Be³⁺ in a spherical cavity with a harmonic potential: local-energy bounds

In atomic units, H = −½∇² − 4/r + 2r² acts in the 3D continuum region r < 1, with ψ = 0 at r = 1. Bound E, the lowest level with ℓ = 0, from both sides. Levels are counted within that sector.

Bounds, including intermediate ones, are rounded outwards (lower ones down, upper ones up). Gaps and shortfalls come from the printed numbers.

The term 2r² is at least 0. Removing the wall at r = 1 lowers every level, to the Coulomb level n = 1, so E ≥ −4²/(2·1²) = −8.000. The tangent 4/r ≤ (1/8)/r² + 32 turns the empty cavity's Bessel order 1/2 into 0. That function's first positive zero exceeds 2.404, so E ≥ 2.404²/2 − 32 ≥ −29.12.

Put r = x and write the radial function as f(x). On 0 < x < 1,
  Hf = [−x f″ − 2f′ − (8 − 4x³)f]/(2x).
The boundary condition is f(1) = 0. If f > 0 inside, E lies between the extremes of the local energy e = Hf/f (Barta). For e to stay finite, f needs f′(0) = −4f(0) (the cusp) and f″(1) = −2f′(1).

For f = a₀ + a₁x + a₂x² + a₃x³ that means 4a₀ + a₁ = 0, a₀ + a₁ + a₂ + a₃ = 0 and a₁ + 3a₂ + 6a₃ = 0, so f = 3 − 12x + 14x² − 5x³ = (1 − x)(3 − 9x + 5x²). It has a zero between 0 and 1/2, since f(1/2) = −1/8, and gives no bound.

Degree 6 allows:
  f = (1 − x)(10 − 30x + 46x² − 41x³ + 20x⁴ − 4x⁵) = 10 − 40x + 76x² − 87x³ + 61x⁴ − 24x⁵ + 4x⁶,
  f′ = −40 + 152x − 261x² + 244x³ − 120x⁴ + 24x⁵,
  f″ = 152 − 522x + 732x² − 480x³ + 120x⁴,
  2x·Hf = −136x + 436x² − 484x³ + 72x⁴ + 328x⁵ − 380x⁶ + 244x⁷ − 96x⁸ + 16x⁹,
  e = (−68 + 150x − 92x² − 56x³ + 108x⁴ − 82x⁵ + 40x⁶ − 8x⁷)/(10 − 30x + 46x² − 41x³ + 20x⁴ − 4x⁵).
Expand both polynomials in x^j(1 − x)^(7 − j):
j | numerator | denominator | ratio
0 | −68 | 10 | −6.80
1 | −326 | 40 | −8.15
2 | −620 | 76 | −8.16
3 | −646 | 89 | −7.26
4 | −416 | 66 | −6.30
5 | −192 | 30 | −6.40
6 | −60 | 8 | −7.50
7 | −8 | 1 | −8.00
The denominators are positive, so f has no other zero and e is a weighted mean of the ratios. Rows 2 and 4 prove −8.16 ≤ E ≤ −6.30. Subdivision sharpens that to −8.00 ≤ E ≤ −6.80, with e least at x = 1.

Degree 8 does better:
  f = (1 − x)(52 − 156x + 249x² − 269x³ + 214x⁴ − 121x⁵ + 43x⁶ − 7x⁷) = 52 − 208x + 405x² − 518x³ + 483x⁴ − 335x⁵ + 164x⁶ − 50x⁷ + 7x⁸,
  f′ = −208 + 810x − 1554x² + 1932x³ − 1675x⁴ + 984x⁵ − 350x⁶ + 56x⁷,
  f″ = 810 − 3108x + 5796x² − 6700x³ + 4920x⁴ − 2100x⁵ + 392x⁶,
  2x·Hf = −766x + 2976x² − 5308x³ + 5354x⁴ − 2588x⁵ − 584x⁶ + 1828x⁷ − 1396x⁸ + 656x⁹ − 200x¹⁰ + 28x¹¹,
  e = (−383 + 1105x − 1549x² + 1128x³ − 166x⁴ − 458x⁵ + 456x⁶ − 242x⁷ + 86x⁸ − 14x⁹)/(52 − 156x + 249x² − 269x³ + 214x⁴ − 121x⁵ + 43x⁶ − 7x⁷).
Expand both polynomials in x^j(1 − x)^(9 − j):
j | numerator | denominator | ratio
0 | −383 | 52 | −7.365
1 | −2342 | 312 | −7.506
2 | −6497 | 873 | −7.442
3 | −10947 | 1474 | −7.427
4 | −12305 | 1645 | −7.480
5 | −9491 | 1261 | −7.527
6 | −4983 | 666 | −7.482
7 | −1739 | 234 | −7.432
8 | −374 | 50 | −7.480
9 | −37 | 5 | −7.400
Rows 5 and 0 prove −7.527 ≤ E ≤ −7.365. Subdivision sharpens that to −7.479 ≤ E ≤ −7.365, with e least near x = 0.63.

The next level in the sector is Δ ≈ 14.9 higher. Polynomials fitted to flatten e about a numerical solution's energy, checked exactly, give:
degree | lower | upper | gap/Δ | seconds
5 | −8.6 | −5.5 | 0.21 | 0.007
7 | −7.498 | −7.401 | 0.0065 | 0.01
9 | −7.4548 | −7.4524 | 1.6e-4 | 0.01
11 | −7.453603 | −7.453566 | 2.5e-6 | 0.02
14 | −7.453584777 | −7.453584726 | 3.4e-9 | 0.03

At E ≈ −7.454 the eigenfunction's series begins 1 − 4x + 7.82x² − 10.2x³ + 10.1x⁴ − 8.29x⁵, and f/52 begins 1 − 4x + 7.79x² − 9.96x³ + 9.29x⁴ − 6.44x⁵. The printed f of degree 8 has ⟨r⟩ ≈ 0.3291, against 0.3293 for the eigenfunction (both uncertified). Its bounds are 0.0077 Δ apart, while its mean energy is only 7.8e-7 Δ above E (from unrounded values). The comparison bounds fall short of the best upper bound by 0.037 Δ (free atom) and 1.5 Δ (inverse-square tangent).

The sector's lowest level of H + gr² is concave in g, with slope ⟨r²⟩. Local-energy bounds put it above −7.439913 at g = 0.1, above −7.467281 at g = −0.1 and below −7.453584 at g = 0. The two chords give 0.13671 ≤ ⟨r²⟩ ≤ 0.13697.